One qubit and two modes with transverse coupling

With Pauli matrices X, Y, Z and untruncated oscillators a and b, in units of a's quantum,
H = 0.25Z + a†a + 0.5b†b + 0.6X(a + a†) + 0.4X(b + b†).
Bound the ground energy E from below, by sums of squares and by constraints on the ground state's moments.

Bounds are rounded outwards (lower ones down, upper ones up). Gaps and percentages come from the printed numbers, unless stated otherwise.

H is real and commutes with Z(−1)^(a†a + b†b). A Ritz state with up to 12 quanta gives E ≤ −0.74505826, which is S ≈ 0.495 below the uncoupled level at −0.250. Dropping the squares A†A with A = 0.6X + a and 0.5A†A with A = 0.8X + b leaves −0.68 + 0.25Z, so E ≥ −0.9300, a gap of 0.37 S.

Any other squares A†A may be dropped too, if what remains acts on the qubit alone. Letting A combine a, a†, b, b† and qubit operators of the same symmetry gives −0.7988, closing 71% of that gap. Further terms in A, the best pair first:
Zb and Zb†: −0.7692, 87% closed (in their place, the pair with Za would reach about −0.7748).
Za and Za†: −0.7612, 91% closed.

Pruned and rounded, such a certificate is H = R + Σ Qᵢⱼvᵢ†vⱼ, with Q positive semidefinite and given by its lower triangle:
v = (X, iY, a, a†, b, b†, Zb, Zb†),
Q = [0.505; −0.136, 0.228; 0.566, −0.043, 0.983; 0.034, −0.043, 0, 0.017; 0.142, −0.006, −0.011, −0.002, 0.224; 0.018, −0.025, 0.002, 0.011, −0.009, 0.009; −0.039, 0.203, 0.016, −0.017, 0.011, −0.007, 0.249; −0.02, 0.037, 0.017, −0.016, 0.007, −0.011, 0.009, 0.018].
Expanding reproduces H's terms with oscillators, for example:
Xa: 0.566 + 0.034 = 0.6
Xb: 0.142 + 0.018 + 0.203 + 0.037 = 0.4
a†a: 0.983 + 0.017 = 1
b†b: 0.224 + 0.009 + 0.249 + 0.018 = 0.5
iYa: 0.043 − 0.043 = 0
iYb: 0.039 − 0.02 + 0.006 − 0.025 = 0
ab: 0.002 − 0.002 = 0
b†a: −0.011 + 0.011 = 0
b²: −0.009 + 0.009 = 0
Zab: 0.017 − 0.017 = 0
What remains is R = −0.777, so E ≥ −0.777. This short version closes 83% of the first gap.

Allowing every A that is linear in the oscillators is the same as minimizing ⟨H⟩ over moments of degree 2 with all ⟨A†A⟩ ≥ 0, and gives −0.7612. An eigenstate also has ⟨[H, O]⟩ = 0, which that optimum violates. Of the most violated cases, these four gain most, with shares from unrounded bounds:
[H, Xb] = −0.4 − 0.5Xb + 0.5iYb has the mean 0.035. Imposed alone, it closes 13% of what is left.
[H, Xa] = −0.6 − Xa + 0.5iYa has the mean 0.029. Imposed alone, it closes 4.3% of what is left.
[H, iYb] = −0.4Z + 0.5Xb − 0.5iYb − 1.2(Zab + Za†b) − 0.8(Zb² + Zb†b) has the mean 0.036. Imposed alone, it closes under 1% of what is left.
[H, iYa] = −0.6Z + 0.5Xa − iYa − 1.2(Za² + Za†a) − 0.8(Zab + Zb†a) has the mean 0.028. Imposed alone, it closes under 1% of what is left.
A ground state has ⟨O†[H, O]⟩ ≥ 0 as well, since O cannot lower its energy. The cases that limit the fourth moments are
O = a²: ⟨1.2Xa†²a + 2a†²a²⟩ ≤ 0.
O = ab: ⟨0.4Xa†b†a + 0.6Xa†b†b + 1.5a†b†ab⟩ ≤ 0.
O = b²: ⟨0.8Xb†²b + b†²b²⟩ ≤ 0.

In the table O runs over the products whose commutator fits the degree, and ⟨Oᵢ†[H, Oⱼ]⟩ is a positive matrix.
constraints | moments | lower bound | gap/S | time
degree 2: squares | 17 | −0.7612 | 0.033 | 10 ms
and [H, O] | 17 | −0.7549 | 0.020 | 10 ms
and O†[H, O] | 17 | −0.7549 | 0.020 | 20 ms
degree 4: squares alone | 75 | −0.7612 | 0.033 | 30 ms
and O†[H, O] for O = a², ab, b² | 75 | −0.7464 | 0.0027 | 30 ms
and [H, O] | 75 | −0.74564 | 0.0012 | 30 ms
and O†[H, O] | 75 | −0.74505838 | 2.4e-7 | 0.1 s
Squares of degree 4 alone gain nothing, as their quartic terms cannot cancel. The solver's residuals are bounded with the ground state's ‖aᵏψ‖ ≤ 0.6ᵏ and ‖bᵏψ‖ ≤ 0.8ᵏ, which follow from taking those powers for O. Maximizing ⟨H⟩ under the last row's constraints gives E ≤ −0.7450575 with no trial state.

With ⟨H⟩ held below the Ritz bound, the sixth row encloses these moments of the equal mixture of ground states:
moment | first row's optimum (uncertified) | proved
⟨Z⟩ | −0.411 | [−0.388, −0.381]
⟨Xa⟩ | −0.551 | [−0.535, −0.533]
⟨Xb⟩ | −0.695 | [−0.662, −0.657]
⟨a²⟩ | 0.331 | [0.3201, 0.3210]
⟨a†a⟩ | 0.310 | [0.292, 0.294]
⟨b†b⟩ | 0.497 | [0.451, 0.456]